Casimir inequalities for a spin-½ Heisenberg strip with five sites, one hexagon and one pendant spin per cell

Each cell n ∈ ℤ has spins aₙ, bₙ, cₙ, dₙ and fₙ of length ½ (ħ = 1), and

H = Σₙ [aₙ·bₙ + aₙ·dₙ + dₙ·aₙ₊₁ + bₙ·cₙ + bₙ·fₙ + fₙ·bₙ₊₁].

Bound the ground-state energy per cell, e, in exact rationals by adding angular momenta.

Bounds and percentage ranges are rounded outwards (lower ends down, upper ends up), but a fraction's decimal after ≈ is rounded to the nearest. The gap and percentages come from the printed bounds.

Averaged over n, let x = ⟨aₙ·bₙ⟩, y = ⟨aₙ·dₙ + dₙ·aₙ₊₁⟩/2, z = ⟨bₙ·cₙ⟩ and u = ⟨bₙ·fₙ + fₙ·bₙ₊₁⟩/2, so that e = x + 2y + z + 2u. A block here is two groups of spins, with one coupling inside each and one between them. The pairs in a group of total length A add up to [A(A + 1) − Σs(s + 1)]/2, and groups of lengths A ≥ B have a scalar product in [−B(A + 1), AB]. A block's lowest level, averaged over its images under the lattice's symmetries, is a linear inequality on the means, and a linear program combines these.

Single bonds give x ≥ −3/4, y ≥ −3/4, z ≥ −3/4 and u ≥ −3/4, so e ≥ −3/4 − 3/2 − 3/4 − 3/2 = −9/2 = −4.5.

Blocks of three spins:
- b₁·(a₁ + c₁) ≥ −½×(1 + 1), so x + z ≥ −1 (the last optimum had −3/2).
- d₁·(a₁ + a₂) ≥ −½×(1 + 1), so y ≥ −1/2 (was −3/4).
- f₁·(b₁ + b₂) ≥ −½×(1 + 1), so u ≥ −1/2 (was −3/4).
Then e = (x + z) + 2y + 2u ≥ −1 − 1 − 1 = −3. An optimal point is x = −1/2, y = −1/2, z = −1/2, u = −1/2.

Blocks of four spins:
- a₂·(d₁ + b₂ + d₂) ≥ −½×(3/2 + 1), so x + 2y ≥ −5/4 (was −3/2).
- b₂·(f₁ + c₂ + f₂) ≥ −½×(3/2 + 1), so z + 2u ≥ −5/4 (was −3/2).
Then e = (x + 2y) + (z + 2u) ≥ −5/4 − 5/4 = −5/2 = −2.5. An optimal point is x = −1/4, y = −1/2, z = −3/4, u = −1/4. Such blocks of five or six gain nothing in x, y, z and u alone.

All two-group blocks of up to six among seven consecutive spins (ordered a₁, b₁, c₁, d₁, f₁, a₂, …), with 21 unknowns, stay at −5/2.

From above, take products of blocks in which two groups at full length are coupled to their least total spin. The projection theorem gives the moments, and a bond between blocks has their product. Periods of 1 and 2 cells were searched.
- Single spins, repeated every cell: point a₁, c₁, f₁ up and b₁, d₁ down. Then x = −1/4, y = −1/4, z = −1/4 and u = −1/4, so e ≤ −3/2 = −1.5.
- Pairs: nothing lower was found.
- Up to five spins, repeated every two cells: couple d₁ + d₂ (spin 1) with a₂ to total spin ½, pointing down, so that, for example, ⟨d₁·a₂⟩ = −1/2, ⟨dᶻ₁⟩ = −1/3 and ⟨aᶻ₂⟩ = 1/6; likewise f₁ + c₂ with b₂, pointing up; couple f₂ + a₃ + c₃ (spin 3/2) with b₃ to total spin 1, pointing up, so that, for example, ⟨f₂·b₃⟩ = −5/12, ⟨fᶻ₂⟩ = 5/12 and ⟨bᶻ₃⟩ = −1/4. Then x = (−5/12 − 1/36)/2 = −2/9, y = (−2×1/2 − 2×5/36)/4 = −23/72, z = (−5/12 − 1/2)/2 = −11/24 and u = (−1/2 − 5/12 − 1/12 − 5/72)/4 = −77/288, so e ≤ −89/48 ≈ −1.8542.

Numerically, weighted clusters of 13 spins certify e ≥ −2.291 (0.4 s for the best cluster tried), and a matrix-product state of bond dimension 32 certifies e ≤ −2.239 (0.8 s). The gap between the rational bounds −5/2 and −89/48 is 0.646, about 29% of |e| ≈ 2.239. By the numerical bounds, the rational lower bound's own error is 32 to 41% of that gap.

The matrix-product state has x = −0.2606, y = −0.4179, z = −0.4376 and u = −0.3529 (uncertified). Its excess over −5/2 is the sum of each inequality's slack times its multiplier:

inequality | slack | multiplier | product
x + 2y ≥ −5/4 | 0.1536 | 1 | 0.1536
z + 2u ≥ −5/4 | 0.1066 | 1 | 0.1066

These products, from the rounded means, add up to 0.2602.

With coupling J on the u bonds, e = x + 2y + z + 2Ju. The inequalities above give:

J | optimal x, y, z, u | e ≥
0 to 1 | −1/4, −1/2, −3/4, −1/4 | −2 − (1/2)J
1 to 4 | −1/4, −1/2, −1/4, −1/2 | −3/2 − J